The ground-state spin of Fe₁₅ as a ring of 5 diamonds

All 15 sites are Fe³⁺ (s = 5/2). H = Σ J Sᵢ·Sⱼ over 25 bonds (model values, cm⁻¹):
J = 60 on 1–2, 1–3, 1–14, 1–15, 2–4, 3–4, 4–5, 4–6, 5–7, 6–7, 7–8, 7–9, 8–10, 9–10, 10–11, 10–12, 11–13, 12–13, 13–14, 13–15
J = 10 on 2–3, 5–6, 8–9, 11–12, 14–15
Without diagonalizing, which total spin from 1/2 to 75/2 has the least energy E(S)? M is the total Sᶻ.

Bounds, including those in the coupled state's steps, are rounded outwards (lower ones down, upper ones up). Differences and the percentage come from the printed bounds.

Lieb–Mattis fails on the loop 1–2–3–1, with its 3 antiferromagnetic bonds. A best collinear state turns 2, 3, 5, 6, 8, 9, 11, 12, 14, 15 down and frustrates 2–3, 5–6, 8–9, 11–12, 14–15, for an energy −7812.5 + 2×312.5 = −7187.5 and |M| = 25/2.

S(A) sums the spins on the sites A, and a ⊗ b → c gives the sizes of two spins and of their sum. In a coupled state Sᵢ acts as gᵢS(A) (projection theorem), with g = 1 at first. Joining A to B adds the energy K times the product S(A)·S(B), where K = Σ J gᵢgⱼ over the bonds between them:
  Align S(2,3,14,15) to 10: g = 1/4, inner bonds 2×10×6.25 = 125.
  Align S(5,6) to 5: g = 1/2, inner bonds 10×6.25 = 62.5.
  Align S(7,13) to 5: g = 1/2.
  Align S(8,9,11,12) to 10: g = 1/4, inner bonds 2×10×6.25 = 125.
  S₁ with S(2,3,14,15), 5/2 ⊗ 10 → 15/2: product (63.75 − 8.75 − 110)/2 = −27.5, K = 4×60×(1/4) = 60, energy −1650; g scales by (8.75 − 27.5)/63.75 = −5/17 and 22/17.
  S(1,2,3,14,15) with S(5,6), 15/2 ⊗ 5 → 25/2: product (168.75 − 63.75 − 30)/2 = 37.5, K = 0, energy 0; g scales by (63.75 + 37.5)/168.75 = 3/5 and 2/5.
  S(1,2,3,5,6,14,15) with S₄, 25/2 ⊗ 5/2 → 10: product (110 − 168.75 − 8.75)/2 = −33.75, K = 2×60×(33/170) + 2×60×(1/5) = 804/17, energy −27135/17; g scales by (168.75 − 33.75)/110 = 27/22 and −5/22.
  S(8,9,11,12) with S₁₀, 10 ⊗ 5/2 → 15/2: product (63.75 − 110 − 8.75)/2 = −27.5, K = 4×60×(1/4) = 60, energy −1650; g scales by (110 − 27.5)/63.75 = 22/17 and −5/17.
  S(1…6,14,15) with S(8…12), 10 ⊗ 15/2 → 35/2: product (323.75 − 110 − 63.75)/2 = 75, K = 0, energy 0; g scales by (110 + 75)/323.75 = 4/7 and 3/7.
  S(1…6,8…12,14,15) with S(7,13), 35/2 ⊗ 5 → 25/2: product (168.75 − 323.75 − 30)/2 = −92.5, K = 2×60×(54/385)×(1/2) + 4×60×(33/238)×(1/2) + 2×60×(81/595)×(1/2) > 33.2223, energy < −3073.06.
So min E ≤ 2×125 + 62.5 − 2×1650 − 27135/17 − 3073.06 < −7656.7, with S = 25/2. A matrix-product state certifies E(25/2) ≤ −7850.9. Any sector with a lower bound above that is out.

Split H − 420M into solvable pieces and their symmetry images, whose minima add up to a lower bound. M′ is a piece's own M:
  55 S₁·S(2,3) − 192.5M′ is least at 5/2 ⊗ 5 → 5/2: 55×(−15) − 192.5×(5/2) = −1306.25 [10 images]
  2.5 S(1,2,3)² − 17.5M′ is least at spin 5/2: 2.5×8.75 − 17.5×(5/2) = −21.875 [10 images]
Bonds in several pieces get their full J: 55 + 5 = 60 on 1–2; 2×5 = 10 on 2–3 (and bonds equivalent by symmetry). The pieces' fields total 2×192.5 + 2×17.5 = 420 on every site. Subtract the squares' s(s+1) terms, 656.25. The sum is −10×1306.25 − 10×21.875 − 656.25 = −13937.5, so at M = S, E(S) ≥ −13937.5 + 420S. That reaches −7850.9 at S ≈ 14.49, and excludes S ≥ 29/2.

A moment bound minimizes ⟨H⟩ requiring only ⟨O†O⟩ ≥ 0 for spin polynomials O of a given degree (at degree 3, scalars and vectors on connected sites), and that S² acts as S(S+1) in the moments used. Optimality adds two facts about a sector's lowest state: ⟨[H, Sᵢ·Sⱼ×Sₖ]⟩ = 0, and ⟨[O, [H, O]]⟩ ≥ 0 for O = Σ c Sᵢ·Sⱼ. Certified bounds on E(S) (costs are for S = 25/2), with a dash where one wasn't run:
S | multiplets | degree 1 (8 moments, <0.1 s) ≥ | degree 2 (184, 0.2 s) ≥ | + optimality (184, 0.4 s) ≥ | + degree 3 (464, 0.9 s) ≥ | trial ≤
1/2 | 6.1×10⁸ | −8103.7 | −6610.4 | – | – | –
3/2 | 1.2×10⁹ | −8200.4 | −6671.4 | – | – | –
5/2 | 1.7×10⁹ | −8311.0 | −6747.5 | – | – | –
7/2 | 2.1×10⁹ | −8432.1 | −6834.3 | – | – | –
9/2 | 2.3×10⁹ | −8561.3 | −6929.0 | – | – | –
11/2 | 2.5×10⁹ | −8697.1 | −7029.9 | – | – | –
13/2 | 2.5×10⁹ | −8838.3 | −7136.3 | – | – | –
15/2 | 2.5×10⁹ | −8984.2 | −7247.4 | – | – | –
17/2 | 2.3×10⁹ | −9134.1 | −7362.6 | – | – | –
19/2 | 2.1×10⁹ | −9287.6 | −7481.5 | – | – | –
21/2 | 1.8×10⁹ | −9444.2 | −7603.7 | – | – | –
23/2 | 1.5×10⁹ | −9603.7 | −7728.8 | −7727.0 | −7719.3 | −7710.7
25/2 | 1.3×10⁹ | −9765.6 | −7855.8 | −7854.8 | −7851.3 | −7850.9
27/2 | 1.0×10⁹ | −9929.9 | −7531.6 | −7526.1 | −7512.3 | −7507.7
29/2 | 7.7×10⁸ | −9990.6 | −7172.4 | – | – | –
The spins not listed are already excluded.

Degree 1 removes none; degree 2 removes S = 1/2 to 23/2 and 27/2. E(25/2) is enclosed to 0.4 cm⁻¹ (0.0051% of 7850.9). So the ground state has S = 25/2, as the collinear state suggests. The lowest level of another spin lies between −7719.3 + 7850.9 = 131.6 and −7710.7 + 7851.3 = 140.6 cm⁻¹ higher.

Uncertified mean ⟨Sᶻᵢ⟩ at M = S = 25/2 in the last relaxation (trial state in brackets): −2.21 (−2.21) on {1,4,7,10,13}, 2.35 (2.35) on {2,3,5,6,8,9,11,12,14,15}. Over all sites they add up to M, apart from rounding.